Conserved strings in an Ising model with transverse fields on some sites on a graph of five sites and seven bonds

Each site has a spin ½ with Pauli matrices X, Y, Z, and a string is a product of these. Find the lowest eigenvalue E₀, and the next, of
  (a) H = Z₁Z₂ + 3Z₁Z₃ + 3Z₁Z₄ + Z₂Z₅ + 3Z₃Z₄ + 3Z₃Z₅ + 3Z₄Z₅ − 2X₂
  (b) H = −2Z₁Z₂ − 2Z₁Z₃ − 2Z₁Z₄ − 2Z₂Z₅ − 2Z₃Z₄ − 2Z₃Z₅ − 2Z₄Z₅ − X₁
  (c) H = −2Z₁Z₂ − 2Z₁Z₃ − 2Z₁Z₄ − 2Z₂Z₅ − 2Z₃Z₄ − 2Z₃Z₅ − 2Z₄Z₅ − X₂ − X₃
  (d) H = Z₁Z₂ + 3Z₁Z₃ + 3Z₁Z₄ + Z₂Z₅ + 3Z₃Z₄ + 3Z₃Z₅ + 3Z₄Z₅ − X₂ − X₃

Lower bounds are rounded down. Percentages come from the rounded numbers as printed.

(a) A sum Σ aP of mutually anticommuting strings squares to Σ a², so it is at least −√(Σ a²). Splitting the terms into such groups,
  −2X₂ + Z₁Z₂ ≥ −√(4 + 1) = −√5
  3Z₁Z₃ + 3Z₁Z₄ + 3Z₃Z₄ + Z₂Z₅ + 3Z₃Z₅ + 3Z₄Z₅ ≥ −16 (term by term)
and E₀ ≥ −16 − √5 ≥ −18.2361.

The independent strings q₁ = Z₁Z₃, q₂ = Z₁Z₄ and q₃ = Z₁Z₅ commute with each other and with every term, so each can be set to ±1. Since Z₂Z₅ = q₃·Z₁Z₂, Z₁Z₃ = q₁, Z₁Z₄ = q₂, Z₃Z₄ = q₁q₂, Z₃Z₅ = q₁q₃, Z₄Z₅ = q₂q₃,
  H = 3q₁ + 3q₂ + 3q₁q₂ + 3q₁q₃ + 3q₂q₃ + (1 + q₃)Z₁Z₂ − 2X₂.
Here Z₁Z₂ and X₂ anticommute. In a sector their sum is traceless, and gives a square root with either sign.

Each row is a sector. Its lowest level is the constant, if any, minus the length of each vector of coefficients.
q₁ q₂ q₃ | constant | coefficients of Z₁Z₂, X₂ | lowest level
+ + + | 15 | (2, −2) | 15 − 2√2 ≈ 12.172
+ + − | 3 | (0, −2) | 1
+ − + | −3 | (2, −2) | −3 − 2√2 ≈ −5.828
+ − − | −3 | (0, −2) | −5
− + + | −3 | (2, −2) | −3 − 2√2 ≈ −5.828
− + − | −3 | (0, −2) | −5
− − + | −9 | (2, −2) | −9 − 2√2 ≈ −11.828
− − − | 3 | (0, −2) | 1

Each choice of the q's and of the roots' signs holds two states. So E₀ = −9 − 2√2 ≈ −11.8284, with two states. The next level is −9 + 2√2, from a positive root in the row (− − +), and the gap is 4√2 ≈ 5.6569. The first bound was 54% too low.

(b) Grouping the terms,
  −X₁ − 2Z₁Z₂ ≥ −√(1 + 4) = −√5
  −2Z₁Z₃ − 2Z₁Z₄ − 2Z₃Z₄ − 2Z₂Z₅ − 2Z₃Z₅ − 2Z₄Z₅ ≥ −12 (term by term)
and E₀ ≥ −12 − √5 ≥ −14.2361.

The independent strings q₁ = Z₂Z₃, q₂ = Z₂Z₄ and q₃ = Z₂Z₅ commute with each other and with every term, so each can be set to ±1. Since Z₁Z₃ = q₁·Z₁Z₂, Z₁Z₄ = q₂·Z₁Z₂, Z₂Z₅ = q₃, Z₃Z₄ = q₁q₂, Z₃Z₅ = q₁q₃, Z₄Z₅ = q₂q₃,
  H = −2q₃ − 2q₁q₂ − 2q₁q₃ − 2q₂q₃ + (−2 − 2q₁ − 2q₂)Z₁Z₂ − X₁.
Here Z₁Z₂ and X₁ anticommute. In a sector their sum is traceless, and gives a square root with either sign.

q₁ q₂ q₃ | constant | coefficients of Z₁Z₂, X₁ | lowest level
+ + + | −8 | (−6, −1) | −8 − √37 ≈ −14.083
+ + − | 4 | (−6, −1) | 4 − √37 ≈ −2.083
+ − + | 0 | (−2, −1) | −√5 ≈ −2.236
+ − − | 4 | (−2, −1) | 4 − √5 ≈ 1.764
− + + | 0 | (−2, −1) | −√5 ≈ −2.236
− + − | 4 | (−2, −1) | 4 − √5 ≈ 1.764
− − + | 0 | (2, −1) | −√5 ≈ −2.236
− − − | −4 | (2, −1) | −4 − √5 ≈ −6.236

Each choice of the q's and of the roots' signs holds two states. So E₀ = −8 − √37 ≈ −14.0828, with two states. The next level is −4 − √5, and the gap is 4 − √5 + √37 ≈ 7.8467. The first bound was 1.1% too low.

(c) Grouping the terms,
  −X₂ − 2Z₁Z₂ ≥ −√(1 + 4) = −√5
  −X₃ − 2Z₁Z₃ ≥ −√(1 + 4) = −√5
  −2Z₁Z₄ − 2Z₃Z₄ − 2Z₂Z₅ − 2Z₃Z₅ − 2Z₄Z₅ ≥ −10 (term by term)
and E₀ ≥ −10 − 2√5 ≥ −14.4722.

The independent strings q₁ = Z₁Z₄ and q₂ = Z₁Z₅ commute with each other and with every term, so each can be set to ±1. Since Z₂Z₅ = q₂·Z₁Z₂, Z₃Z₄ = q₁·Z₁Z₃, Z₃Z₅ = q₂·Z₁Z₃, Z₁Z₄ = q₁, Z₄Z₅ = q₁q₂,
  H = −2q₁ − 2q₁q₂ + (−2 − 2q₂)Z₁Z₂ − X₂ + (−2 − 2q₁ − 2q₂)Z₁Z₃ − X₃.
Here Z₁Z₂ and X₂ anticommute, and Z₁Z₃ and X₃ anticommute, while the two groups commute. In a sector both groups and their product are traceless, so each gives a square root with either sign.

q₁ q₂ | constant | coefficients of Z₁Z₂, X₂ | coefficients of Z₁Z₃, X₃ | lowest level
+ + | −4 | (−4, −1) | (−6, −1) | −4 − √17 − √37 ≈ −14.206
+ − | 0 | (0, −1) | (−2, −1) | −1 − √5 ≈ −3.236
− + | 4 | (−4, −1) | (−2, −1) | 4 − √5 − √17 ≈ −2.359
− − | 0 | (0, −1) | (2, −1) | −1 − √5 ≈ −3.236

Each choice of the q's and of the roots' signs holds two states. So E₀ = −4 − √17 − √37 ≈ −14.2059, with two states. The next level is −4 + √17 − √37, from a positive root in the row (+ +), and the gap is 2√17 ≈ 8.2462. The first bound was 1.9% too low.

(d) Grouping the terms,
  −X₂ + Z₁Z₂ ≥ −√(1 + 1) = −√2
  −X₃ + 3Z₁Z₃ ≥ −√(1 + 9) = −√10
  3Z₁Z₄ + 3Z₃Z₄ + Z₂Z₅ + 3Z₃Z₅ + 3Z₄Z₅ ≥ −13 (term by term)
and E₀ ≥ −13 − √2 − √10 ≥ −17.5765.

As before,
  H = 3q₁ + 3q₁q₂ + (1 + q₂)Z₁Z₂ − X₂ + (3 + 3q₁ + 3q₂)Z₁Z₃ − X₃.

q₁ q₂ | constant | coefficients of Z₁Z₂, X₂ | coefficients of Z₁Z₃, X₃ | lowest level
+ + | 6 | (2, −1) | (9, −1) | 6 − √5 − √82 ≈ −5.291
+ − | 0 | (0, −1) | (3, −1) | −1 − √10 ≈ −4.162
− + | −6 | (2, −1) | (3, −1) | −6 − √5 − √10 ≈ −11.398
− − | 0 | (0, −1) | (−3, −1) | −1 − √10 ≈ −4.162

Each choice of the q's and of the roots' signs holds two states. So E₀ = −6 − √5 − √10 ≈ −11.3983, with two states. The next level is −6 + √5 − √10, from a positive root in the row (− +), and the gap is 2√5 ≈ 4.4721. The first bound was 54% too low.